Enclosing the natural occupation numbers of furfural

Furfural, C₅H₄O₂, has the SMILES O=Cc1ccco1, whose order numbers its heavy atoms. It is held planar, with these (y, z) in Å: O1 (0.30, 2.90), C2 (−0.52, 2.00), C3 (−0.17, 0.59), C4 (1.03, −0.08), C5 (0.72, −1.47), C6 (−0.64, −1.55), O7 (−1.20, −0.32). Hydrogens lie on the outer bisectors, with C–H = 1.09 Å. Ĥ is the Coulomb Hamiltonian of 8 π electrons (42 more are frozen) in 7 orbitals: π₁² π₂² π₃² π₄² of Hartree–Fock (RHF) in cc-pVDZ, and the 3 virtual π combinations closest to the STO-3G space. Its rounded integrals define a finite-basis problem, not the continuum one. Energies are in mEh, with totals counted from E(RHF) = −341.377 Eh. The Fock levels are π₁ −659 (58% on O7), π₂ −530 (55% on O1), π₃ −415 (36% on C5), π₄ −335 (35% on C3), π₅ 156 (25% on C2), π₆ 291 (33% on C5) and π₇ 376 (28% each on C3 and C4). Percentages are uncertified weights of orbitals on atoms and, below, of vectors in excitations i → a of the RHF determinant (only the largest are listed).

ψ is the lowest of 490 ¹A′ states (in Cs), and n₁ ≥ … ≥ n₇ are the eigenvalues of its spin-summed one-electron density matrix. Given sharp floors L under its energy and β under the next level, bound them from the energies E and occupations of trial states φ: configuration interaction truncated by excitation rank. Bounds are rounded outwards. Widths are taken from the printed bounds; other table entries, intermediate steps and diagnostics use unrounded values.

As an exception, sums of occupations come from their rounded bounds. The margin (±) from Weyl's inequality is rounded up.

The second ¹A′ level (25% π₃ → π₅), rounded down, is β = 215. A verified Cholesky factorization of Ĥ − β plus a rank-one term proves that only ψ lies below it (this step needs the whole matrix, and is not timed below). A converged Temple bound gives L ≈ −77.351. By Eckart, the angle between φ and ψ has sin²θ ≤ (E − L)/(β − L). Half of any orbital's occupation is a probability, sin²α, and no measurement separates two states by more than their angle, so α moves by at most θ. By min–max this holds for each n_k.

CISD lies 4.5775 above L, so θ ≤ arcsin √(4.5775/292.351) ≈ 0.1255. Its n₅ = 0.0788 has α = 0.1998, so ψ's lies between 2 sin²(0.1998 − θ) and 2 sin²(0.1998 + θ), in [0.011, 0.205]. Its n₄ = 1.9305 has α = 1.3833, so ψ's lies between 2 sin²(1.3833 − θ) and 2 sin²(1.3833 + θ), in [1.810, 1.993]. Weyl's inequality with the trace distance gives only n₅ = 0.0788 ± 0.251, which does not even prove it positive. The last column divides by the uncertified true n₅ = 0.0925.
φ | dimension | ms to find φ | E − L | θ ≤ | true θ (uncertified) | n₄ of φ | of ψ | n₅ of φ | of ψ | width/n₅
RHF | 1 | <0.1 | 77.4 | 0.541 | 0.32 | 2 | [1.470, 2] | 0 | [0, 0.530] | 5.7
CISD | 91 | 0.5 | 4.58 | 0.126 | 0.060 | 1.9305 | [1.810, 1.993] | 0.0788 | [0.011, 0.205] | 2.1
CISDT | 255 | 2 | 3.96 | 0.117 | 0.053 | 1.9290 | [1.818, 1.990] | 0.0803 | [0.014, 0.196] | 2.0
CISDTQ | 420 | 7 | 0.0703 | 0.0156 | 0.0055 | 1.9179 | [1.905, 1.930] | 0.0922 | [0.079, 0.106] | 0.29
CISDTQ5 | 480 | 9 | 0.0498 | 0.0131 | 0.0045 | 1.9178 | [1.907, 1.928] | 0.0922 | [0.081, 0.104] | 0.25

With CISDTQ5's θ ≤ 0.0131:
occupation | φ's natural orbital | in φ | α | in ψ
n₁ | 88% π₁ | 1.9934 | 1.5131 | [1.9900, 1.9961]
n₂ | 82% π₃ | 1.9535 | 1.4178 | [1.945, 1.962]
n₃ | 77% π₂ | 1.9418 | 1.3993 | [1.932, 1.951]
n₄ | 82% π₄ | 1.9178 | 1.3667 | [1.907, 1.928]
n₅ | 99% π₅ | 0.0922 | 0.2164 | [0.081, 0.104]
n₆ | 99% π₆ | 0.0569 | 0.1695 | [0.048, 0.066]
n₇ | 99% π₇ | 0.0444 | 0.1495 | [0.037, 0.053]

The weak occupations, from n₅ on, add up to [0.166, 0.223], while 8 less the others gives [0.162, 0.226]. Between 0.02 and 1.98, a common rule for choosing active orbitals, lie n₂ to n₇, and provably no others. Lowering L by 0.1 would widen n₅ to [0.074, 0.113], by 1 to [0.048, 0.149] and by 10 to [0.002, 0.303].

Varying O1–C2 (moving its two sides rigidly), with new orbitals, CISDTQ5 gives:
O1–C2 | E − L | β − L | θ ≤ | n₄ of φ | of ψ | n₅ of φ | of ψ
1.10 Å | 0.0395 | 301 | 0.0115 | 1.9246 (π₄) | [1.915, 1.934] | 0.0824 (π₅) | [0.073, 0.092]
1.22 Å | 0.0498 | 292 | 0.0131 | 1.9178 (π₄) | [1.907, 1.928] | 0.0922 (π₅) | [0.081, 0.104]
1.30 Å | 0.0564 | 283 | 0.0142 | 1.9076 (π₄) | [1.895, 1.920] | 0.1035 (π₅) | [0.091, 0.117]
1.50 Å | 0.0595 | 246 | 0.0156 | 1.8904 (π₄) | [1.875, 1.905] | 0.1237 (π₅) | [0.109, 0.140]